Young-diagram inequalities for the SU(4) chain of linked squares

For each n ∈ ℤ, the sites aₙ, bₙ, cₙ and dₙ have four states (colours), P swaps two sites, and

H = Σₙ [P(aₙ, bₙ) + P(aₙ, cₙ) + P(bₙ, dₙ) + P(cₙ, dₙ) + P(dₙ, aₙ₊₁)].

Bound the ground-state energy per cell, e, in exact rationals.

Bounds and percentage ranges are rounded outwards (lower ends down, upper ends up), but values after ≈ are rounded to the nearest. The gap and percentages come from the printed bounds.

Averaged over n, let x = ⟨P(aₙ, bₙ) + P(aₙ, cₙ) + P(bₙ, dₙ) + P(cₙ, dₙ)⟩/4 and y = ⟨P(dₙ, aₙ₊₁)⟩, so that e = 4x + y. A block here is two groups of sites, with one coupling inside each and one between them. The sum P(A) of all swaps in a group equals Σ(column − row) over the boxes of its Young diagram, which has at most four rows and is written by row lengths. The swaps across are P(A; B) = P(A ∪ B) − P(A) − P(B), and α⊗β → γ gives the diagrams of A, B and A ∪ B. A block's lowest level, averaged over its images under the lattice's symmetries, is a linear inequality on the means, and a linear program combines these.

Single bonds give x ≥ −1 and y ≥ −1, so e ≥ −4 − 1 = −5. Such blocks of three, four, five or six gain nothing in x and y alone.

Bring in the uncoupled p = ⟨P(aₙ, dₙ)⟩, which must cancel in the end:
- P(a₁, b₁, c₁, a₂; d₁) is least for [211]⊗[1] → [2111], at −5 + 2 = −3, so 2x + y + p ≥ −3.
- 2P(a₁, d₁; b₁) − P(a₁, d₁) is least for [11]⊗[1] → [111], at 2(−3 + 1) − (−1) = −3, tied with [2]⊗[1] → [21], so 4x − p ≥ −3.
Then e = (2/3)(2x + y + p) + (2/3)(4x − p) + (1/3)y ≥ −2 − 2 − 1/3 = −13/3 ≈ −4.3333. An optimal point is x = −5/6, y = −1, p = −1/3.

Bring in the uncoupled q = ⟨P(bₙ, aₙ₊₁) + P(cₙ, aₙ₊₁) + P(dₙ, bₙ₊₁) + P(dₙ, cₙ₊₁)⟩/4, which must cancel in the end:
- P(a₁, b₁, c₁, a₂, b₂; d₁) is least for [221]⊗[1] → [2211], at −5 + 2 = −3, tied with [311]⊗[1] → [3111], so 2x + y + p + q ≥ −3.
- 2P(c₁, a₂; d₁) − P(c₁, a₂) is least for [11]⊗[1] → [111], at 2(−3 + 1) − (−1) = −3, tied with [2]⊗[1] → [21], so 2x + 2y − q ≥ −3.
Then e = (2/5)(2x + y + p) + (1/5)(2x + y + p + q) + (1/5)(2x + 2y − q) + (3/5)(4x − p) ≥ −6/5 − 3/5 − 3/5 − 9/5 = −21/5 = −4.2. An optimal point is x = −9/10, y = −3/5, p = −3/5, q = 0.

All two-group blocks of up to six among seven consecutive sites (ordered a₁, b₁, c₁, d₁, a₂, …), with 11 unknowns, give e ≥ −37/9 ≈ −4.1111 from 6 inequalities, a separate certificate that is not printed. The uncoupled p and q were picked with hindsight, by trying subsets of the means in this program's certificate.

From above, take products of antisymmetrized blocks. A swap is −1 inside one, and between blocks its mean is the chance of equal colours. Periods of 1, 2 and 3 cells were searched.
- Single sites, repeated every cell: give colour 1 to a₁, colour 2 to b₁, c₁ and colour 3 to d₁. Then x = 0 and y = 0, so e ≤ 0.
- Pairs, repeated every cell: antisymmetrize a₁b₁ in colours {1, 2} and c₁d₁ in colours {3, 4}. Then x = (−2×1 + 2×0)/4 = −1/2 and y = 0, so e ≤ −2.
- Up to four sites, repeated every cell: antisymmetrize a₁b₁c₁d₁ in a singlet. Then x = −1 and y = 1/4, so e ≤ −15/4 = −3.75.

Numerically, weighted clusters of 8 sites certify e ≥ −4.030 (0.3 s for the best cluster tried), and a matrix-product state of bond dimension 32 certifies e ≤ −3.952 (3 s). The gap between the rational bounds −37/9 (from all two-group blocks) and −15/4 is 0.361, about 6.9% of the best upper bound's depth below the infinite-temperature energy of 1.25. By the numerical bounds, the rational lower bound's own error is 22 to 45% of that gap.

The matrix-product state has x = −0.947, y = −0.163, p = −0.851 and q = 0.288 (uncertified). Its excess over −21/5, which includes its own error, is the sum of each inequality's slack times its multiplier:

inequality | slack | multiplier | product
2x + y + p ≥ −3 | 0.092 | 2/5 | 0.037
2x + y + p + q ≥ −3 | 0.380 | 1/5 | 0.076
2x + 2y − q ≥ −3 | 0.492 | 1/5 | 0.098
4x − p ≥ −3 | 0.063 | 3/5 | 0.038

These products, from the rounded means, add up to 0.249.